Ising model on the triangular lattice, with J₁, J₂, J₃ and J₅

The infinite triangular lattice consists of the integer points (x, y), with metric R² = x² + xy + y². Each site has a spin σ = ±1, and H = Σ J σᵢσⱼ, counting each pair once, with couplings labelled by symmetry class.

class | R² | example | pairs per site
1 | 1 | (0,0) to (1,0) | 3
2 | 3 | (0,0) to (1,1) | 3
3 | 4 | (0,0) to (2,0) | 3
5 | 9 | (0,0) to (3,0) | 3

Bound the ground-state energy per site, E₀, for (J₁, J₂, J₃, J₅) = (−8, 2, 1, 2), (−5, −1, 2, 1), (2, −1, 1, 1), (10, −3, −2, 1), (−4, 1, 2, 1), (3, −1, 1, −1), (4, 1, 1, −1) and (2, 2, 2, −1).

With spatial averages C = ⟨σᵢσⱼ⟩, the energy per site is E = 3J₁C₁ + 3J₂C₂ + 3J₃C₃ + 3J₅C₅. An inequality that holds in every state of a small cluster can be averaged over all the cluster's symmetry images. That makes it a linear constraint on these moments in any configuration, periodic or not. Below, a, b, c, … are the values on a cluster's sites, in order, and brackets give the classes of their pairs. Each step adds a constraint that the last optimum violates, and minimizes E again. The steps were picked from a wider search, with the final certificate known.

For (−8, 2, 1, 2), E = −24C₁ + 6C₂ + 3C₃ + 6C₅. Term by term, E ≥ −39 at the moments (C₁, C₂, C₃, C₅) = (1, −1, −1, −1).
On the triangle a (0,0), b (1,0), c (1,1) [ab, bc in class 1; ac in 2], ⟨(a−b+c)²⟩ = 3 − 4C₁ + 2C₂ ≥ 1, as the sum is odd, so L₁ = 1 − 2C₁ + C₂ ≥ 0. It was −2 at the last optimum; now linear programming gives E ≥ −27 at (1, 1, −1, −1).
On the straight row a (0,0), b (1,0), c (2,0) [ab, bc in 1; ac in 3], (a−b+c)² ≥ 1 gives L₂ = 1 − 2C₁ + C₃ ≥ 0. It was −2; now E ≥ −21 at (1, 1, 1, −1).
On (0,0), (1,0), (3,0) [ab in 1; bc in 3; ac in 5], (a−b+c)² ≥ 1 gives L₃ = 1 − C₁ − C₃ + C₅ ≥ 0. It was −2; now E ≥ −17 at (1/3, −1/3, −1/3, −1).
On (0,0), (3,0), (0,3) [all pairs in class 5], (a+b+c)² ≥ 1 gives L₄ = 1 + 3C₅ ≥ 0. It was −2; now E ≥ −43/3 at (5/9, 1/9, 1/9, −1/3).
The certificate is E + 43/3 = 6L₁ + 5L₂ + 2L₃ + (4/3)L₄, in which no term is negative. From above, a search of periodic cells suggests σ = −1 only where y ≡ 0, 1, 2 mod 6 (6-site cell). Per cell 4 of 18, 8 of 18, 8 of 18 and 12 of 18 pairs are antiparallel, which matches the optimum, so E₀ = −43/3.
Relative to the ordering energy (a uniformly random configuration’s energy minus this one’s), 43/3, the gap went 172%, 88%, 47%, 19%, 0, and dropping one constraint reopens it to 47% (L₁), 60% (L₂), 19% (L₃) or 19% (L₄). For general couplings the multipliers are 3J₂ on L₁, J₃ − J₁ − 2J₂ on L₂, −J₁ − 2J₂ − 2J₃ on L₃ and (J₁ + 2J₂ + 2J₃ + 3J₅)/3 on L₄. Varying J₂ alone, the proof holds for 0 ≤ J₂ ≤ 3. Below 0 the structure is beaten by σ = +1 everywhere, with moments (1, 1, 1, 1).

For (−5, −1, 2, 1), E = −15C₁ − 3C₂ + 6C₃ + 3C₅. With L₁ to L₄, E ≥ −35/3 at (5/9, 1, 1/9, −1/3).
On (0,0), (3,0), (1,1) [ac, bc in 2; ab in 5], (a+b−c)² ≥ 1 gives L₅ = 1 − 2C₂ + C₅ ≥ 0. It was −4/3; now E ≥ −29/3 at (5/9, 1/3, 1/9, −1/3).
The certificate is E + 29/3 = 7L₂ + L₃ + (1/6)L₄ + (3/2)L₅. Take σ = −1 only where x − y ≡ 0, 1, 2, 3, 4, 5 mod 12 (12-site cell). Per cell 8 of 36, 12 of 36, 16 of 36 and 24 of 36 pairs are antiparallel, which matches the optimum, so E₀ = −29/3.
Relative to the ordering energy, 29/3, the gap went 21%, 0, and dropping one constraint reopens it to 117% (L₂), 3.4% (L₃), 3.4% (L₄) or 21% (L₅). As C₃ = 1/9 + (1/3)L₂ − (2/3)L₃ + (2/9)L₄, any configuration within ε of E₀ has 1/9 − (2/3)ε ≤ C₃ ≤ 1/9 + (4/3)ε.

For (2, −1, 1, 1), E = 6C₁ − 3C₂ + 3C₃ + 3C₅. With L₁ to L₅, E ≥ −11 at (−1, 1/3, −1, −1/3).
On (0,0), (1,0), (0,1) [all pairs in class 1], (a+b+c)² ≥ 1 gives L₆ = 1 + 3C₁ ≥ 0. It was −2; now E ≥ −7 at (−1/3, 1/3, −1, −1/3).
On (0,0), (2,0), (0,2) [all pairs in class 3], (a+b+c)² ≥ 1 gives L₇ = 1 + 3C₃ ≥ 0. It was −2; now E ≥ −5 at (−1/3, 1/3, −1/3, −1/3).
The certificate is E + 5 = (1/2)L₄ + (3/2)L₅ + 2L₆ + L₇. Take σ = −1 only where x − y ≡ 0, 1 mod 4 (4-site cell). Per cell 8 of 12, 4 of 12, 8 of 12 and 8 of 12 pairs are antiparallel, which matches the optimum, so E₀ = −5.
Relative to the ordering energy, 5, the gap went 120%, 40%, 0, and dropping one constraint reopens it to 20% (L₄), 40% (L₅), 80% (L₆) or 40% (L₇). The simpler choice of σ = +1 only where x − y ≡ 0 mod 3 (3-site √3×√3 cell) has moments (−1/3, 1, −1/3, 1), so the certificate's nonzero term is L₄ = 4, and it lies (1/2)·4 = 2 above the lower bound.

For (10, −3, −2, 1), E = 30C₁ − 9C₂ − 6C₃ + 3C₅. With L₁ to L₇, E ≥ −22 at (−1/3, 1, 1, 1).
On (0,0), (2,0), (0,1) [ac in 1; bc in 2; ab in 3], (a−b+c)² ≥ 1 gives L₈ = 1 + C₁ − C₂ − C₃ ≥ 0. It was −4/3; now E ≥ −16 at (−1/3, 1/3, 1/3, −1/3).
On a (0,0), b (2,0), c (−1,1), d (1,1), e (2,1), f (0,2), g (1,2) [ac, bd, be, de, df, dg, eg, fg in 1; ad, bg, cf, ef in 2; ab, af, bf, cd in 3; ae, ag, bc, cg in a further class 4, with R² = 7; ce in 5], ⟨(a+b+2c−d+e−2f−g)²⟩ = 13 + 10C₁ − 16C₂ − 10C₃ + 4C₅ ≥ 1, so L₉ = 6 + 5C₁ − 8C₂ − 5C₃ + 2C₅ ≥ 0. It was −2/3; now E ≥ −46/3 at (−1/3, 1/9, 5/9, −1/3).
On a (1,−1), b (−1,0), c (0,0), d (1,0), e (2,0), f (1,1), g (0,2) [ac, ad, bc, cd, de, df, ef, fg in 1; ab, ae, cf, dg in 2; af, bd, ce, cg, eg in 3; ag, bf, bg in 4; be in 5], ⟨(2a−b+2c+d−e−f−g)²⟩ = 13 + 12C₁ − 14C₂ − 12C₃ + 2C₅ ≥ 1, so L₁₀ = 6 + 6C₁ − 7C₂ − 6C₃ + C₅ ≥ 0. It was −4/9; now E ≥ −198/13 at (−1/3, 11/39, 11/39, −1/3).
On a (0,0), b (1,0), c (2,0), d (3,0), e (0,1), f (1,1), g (2,1), add these lines, whose means follow the arrows:
  ae + be + bf + cf + cg + dg → 6C₁
  −(af + bg + ce + df) → −4C₂
  −(ac + bd + eg) → −3C₃
  ad → C₅
Over 2⁷ states the least sum is −4, so L₁₁ = 4 + 6C₁ − 4C₂ − 3C₃ + C₅ ≥ 0. It was −4/13; now E ≥ −44/3 at (−1/3, 1/3, 1/9, −1/3).
The certificate is E + 44/3 = (1/6)L₄ + (1/2)L₅ + 6L₆ + 2L₁₁. Take σ = −1 only where x − y ≡ 0, 1, 3, 5, 8, 10 mod 12 (12-site cell). Per cell 24 of 36, 12 of 36, 16 of 36 and 24 of 36 pairs are antiparallel, which matches the optimum, so E₀ = −44/3.
Relative to the ordering energy, 44/3, the gap went 50%, 9.1%, 4.5%, 3.8%, 0, and dropping one constraint reopens it to 2.3% (L₄), 2.3% (L₅), 77% (L₆) or 3.8% (L₁₁). For general couplings the multipliers are (3J₂ − 2J₃ + 6J₅)/6 on L₄, (4J₃ − 3J₂)/2 on L₅, J₁ + 2J₃ on L₆ and −J₃ on L₁₁. Varying J₃ alone, the proof holds for −9/4 ≤ J₃ ≤ −3/2. Below −9/4 the structure is beaten by σ = −1 only where y ≡ 0 mod 2 (2-site cell), with moments (−1/3, −1/3, 1, −1/3). Above −3/2 it is beaten by σ = +1 only where x − y ≡ 0 mod 3 (3-site √3×√3 cell), with moments (−1/3, 1, −1/3, 1).

For (−4, 1, 2, 1), E = −12C₁ + 3C₂ + 6C₃ + 3C₅. With L₁ to L₁₁, E ≥ −8 at (1/3, −1/3, −1/3, −1/3).
On a (1,−1), b (−1,0), c (0,0), d (2,0), e (0,1) [ac, bc, ce in 1; ab, ad, ae, be, de in 2; cd in 3; bd in 5], ⟨(a+b−c+d+e)²⟩ = 5 − 6C₁ + 10C₂ − 2C₃ + 2C₅ ≥ 1, so L₁₂ = 2 − 3C₁ + 5C₂ − C₃ + C₅ ≥ 0. It was −2/3; now E ≥ −38/5 at (1/3, −1/5, −1/3, −1/3).
On a (0,0), b (3,0), c (0,1), d (1,1), e (2,1), f (0,2), g (1,2), add:
  −(ac + be + cd + cf + de + eg + fg) → −7C₁
  ad + bd + cg + ef → 4C₂
  af + bg → 2C₃
  ab → C₅
Over 2⁷ states the least sum is −4, so L₁₃ = 4 − 7C₁ + 4C₂ + 2C₃ + C₅ ≥ 0. It was −2/15; now E ≥ −15/2 at (1/3, −1/6, −1/3, −1/3).
The certificate is E + 15/2 = (27/8)L₂ + (3/4)L₄ + (3/8)L₇ + (3/4)L₁₃. Take σ = −1 only at (0,0), (1,0), (2,0), (0,1), (1,1), (2,1), (1,2), (1,3), with periods (2,2), (4,−4) (16-site cell). Per cell 16 of 48, 28 of 48, 32 of 48 and 32 of 48 pairs are antiparallel, which matches the optimum, so E₀ = −15/2.
Relative to the ordering energy, 15/2, the gap went 6.7%, 1.3%, 0, and dropping one constraint reopens it to 28% (L₂), 20% (L₄), 10% (L₇) or 1.3% (L₁₃). As C₁ = 1/3 − (1/2)L₂ + (1/6)L₇, any configuration within ε of E₀ has 1/3 − (4/27)ε ≤ C₁ ≤ 1/3 + (4/9)ε.

For (3, −1, 1, −1), E = 9C₁ − 3C₂ + 3C₃ − 3C₅. With L₁ to L₁₃, E ≥ −10 at (−1/3, 1, −1/3, 1).
The certificate is E + 10 = 3L₆ + L₇ + 3(1 − C₂) + 3(1 − C₅). Take σ = +1 only where x − y ≡ 0 mod 3 (3-site √3×√3 cell). Per cell 6 of 9, 0 of 9, 6 of 9 and 0 of 9 pairs are antiparallel, which matches the optimum, so E₀ = −10.
Relative to the ordering energy, 10, dropping one constraint reopens the gap to 30% (L₆) or 20% (L₇). The simpler choice of σ = −1 only where y ≡ 0 mod 2 (2-site cell) has moments (−1/3, −1/3, 1, −1/3), so the certificate's nonzero terms are L₇ = 4, 1 − C₂ = 4/3 and 1 − C₅ = 4/3, and it lies 4 + 3·(4/3) + 3·(4/3) = 12 above the lower bound.

For (4, 1, 1, −1), E = 12C₁ + 3C₂ + 3C₃ − 3C₅. With L₁ to L₁₃, E ≥ −53/5 at (−1/3, −13/15, −1/3, 1).
On (2,0), (0,1), (1,2) [all pairs in class 2], (a+b+c)² ≥ 1 gives L₁₄ = 1 + 3C₂ ≥ 0. It was −8/5; now E ≥ −9 at (−1/3, −1/3, −1/3, 1).
On a (0,0), b (1,0), c (2,0), d (0,1), e (0,2) [ab, ad, bc, bd, de in 1; be, cd in 2; ac, ae, ce in 3], ⟨(a+b+c+d+e)²⟩ = 5 + 10C₁ + 4C₂ + 6C₃ ≥ 1, so L₁₅ = 2 + 5C₁ + 2C₂ + 3C₃ ≥ 0. It was −4/3; now E ≥ −23/3 at (−1/3, −1/3, 1/9, 1).
On the sites of L₃, (a+b−c)² ≥ 1 gives L₁₆ = 1 + C₁ − C₃ − C₅ ≥ 0. It was −4/9; now E ≥ −7 at (−1/3, 1/3, −1/3, 1).
On a (1,−1), b (2,−1), c (0,0), d (1,0), e (2,0), f (0,1), g (1,1), k (2,1), l (0,2), m (1,2), add:
  3(ab + ac + km + lm) + 2(bd + be + cd + cf + de + df + dg + eg + ek + fg + fl + gk + gl) + ad + gm → 40C₁
  2(bc + bg + cg + dk + dl + ef + kl) + ae + af + em + fm → 18C₂
  2(bf + bk + ce + cl + el + fk) + ag + dm → 14C₃
  −8am → −8C₅
  2(bl + ck) − (ak + al + bm + cm) → 0, in class 4
Over 2¹⁰ states the least sum is −16, so L₁₇ = 8 + 20C₁ + 9C₂ + 7C₃ − 4C₅ ≥ 0. It was −2; now E ≥ −19/3 at (−1/3, 5/9, −1/3, 1).
The certificate is E + 19/3 = (16/9)L₆ + (2/9)L₇ + (1/3)L₁₇ + (5/3)(1 − C₅). Take σ = +1 only at (0,0), (2,0), (0,1), (1,2), with periods (3,0), (0,3) (9-site 3×3 cell). Per cell 18 of 27, 6 of 27, 18 of 27 and 0 of 27 pairs are antiparallel, which matches the optimum, so E₀ = −19/3.
Relative to the ordering energy, 19/3, the gap went 67%, 42%, 21%, 11%, 0, and dropping one constraint reopens it to 7.3% (L₆), 3.2% (L₇) or 11% (L₁₇). For general couplings the multipliers are (9J₁ − 20J₂)/9 on L₆, (9J₃ − 7J₂)/9 on L₇, J₂/3 on L₁₇ and (−4J₂ − 9J₅)/3 on (1 − C₅). Varying J₃ alone, the proof holds for J₃ ≥ 7/9.

For (2, 2, 2, −1), E = 6C₁ + 6C₂ + 6C₃ − 3C₅. With L₁ to L₁₇, E ≥ −33/5 at (1/15, −1/3, −1/3, 1).
On the sites of L₃, (b+c−a)² ≥ 1 gives L₁₈ = 1 − C₁ + C₃ − C₅ ≥ 0. It was −2/5; now E ≥ −6 at (0, −1/3, −1/3, 2/3).
On a (2,−1), b (0,0), c (1,0), d (2,0), e (3,0), f (0,1), g (1,1), k (2,1), l (0,2), m (1,2), add:
  2(ac + ad + cd + cf + cg + dg + dk + fg + fl + gk + gl + gm + km + lm) + bc + bf + de + ek → 32C₁
  2(ag + ck + cl + df + dm + fm + kl) + ab + ae + bg + eg → 18C₂
  5(bl + em) + 2(af + ak + cm + dl + fk) + bd + ce → 22C₃
  −8be → −8C₅
  2(al + am) + bk + ef − 3(bm + el) → 0, in class 4
Over 2¹⁰ states the least sum is −16, so L₁₉ = 8 + 16C₁ + 9C₂ + 11C₃ − 4C₅ ≥ 0. It was −4/3; now E ≥ −49/9 at (−1/27, −1/3, −1/27, 1).
The certificate is E + 49/9 = (2/3)L₁₄ + (10/9)L₁₈ + (4/9)L₁₉ + (1/9)(1 − C₅). Take σ = +1 only at (0,0), (2,0), (1,1), (0,2), with periods (3,0), (0,3) (9-site 3×3 cell). Per cell 14 of 27, 18 of 27, 14 of 27 and 0 of 27 pairs are antiparallel, which matches the optimum, so E₀ = −49/9.
Relative to the ordering energy, 49/9, the gap went 21%, 10%, 0, and dropping one constraint reopens it to 8.6% (L₁₄), 10% (L₁₈) or 10% (L₁₉). As C₃ = −1/27 − (1/9)L₁₄ + (16/27)L₁₈ + (1/27)L₁₉ − (20/27)(1 − C₅), any configuration within ε of E₀ has −1/27 − (20/3)ε ≤ C₃ ≤ −1/27 + (8/15)ε.

The searches whose results were kept took 1 s.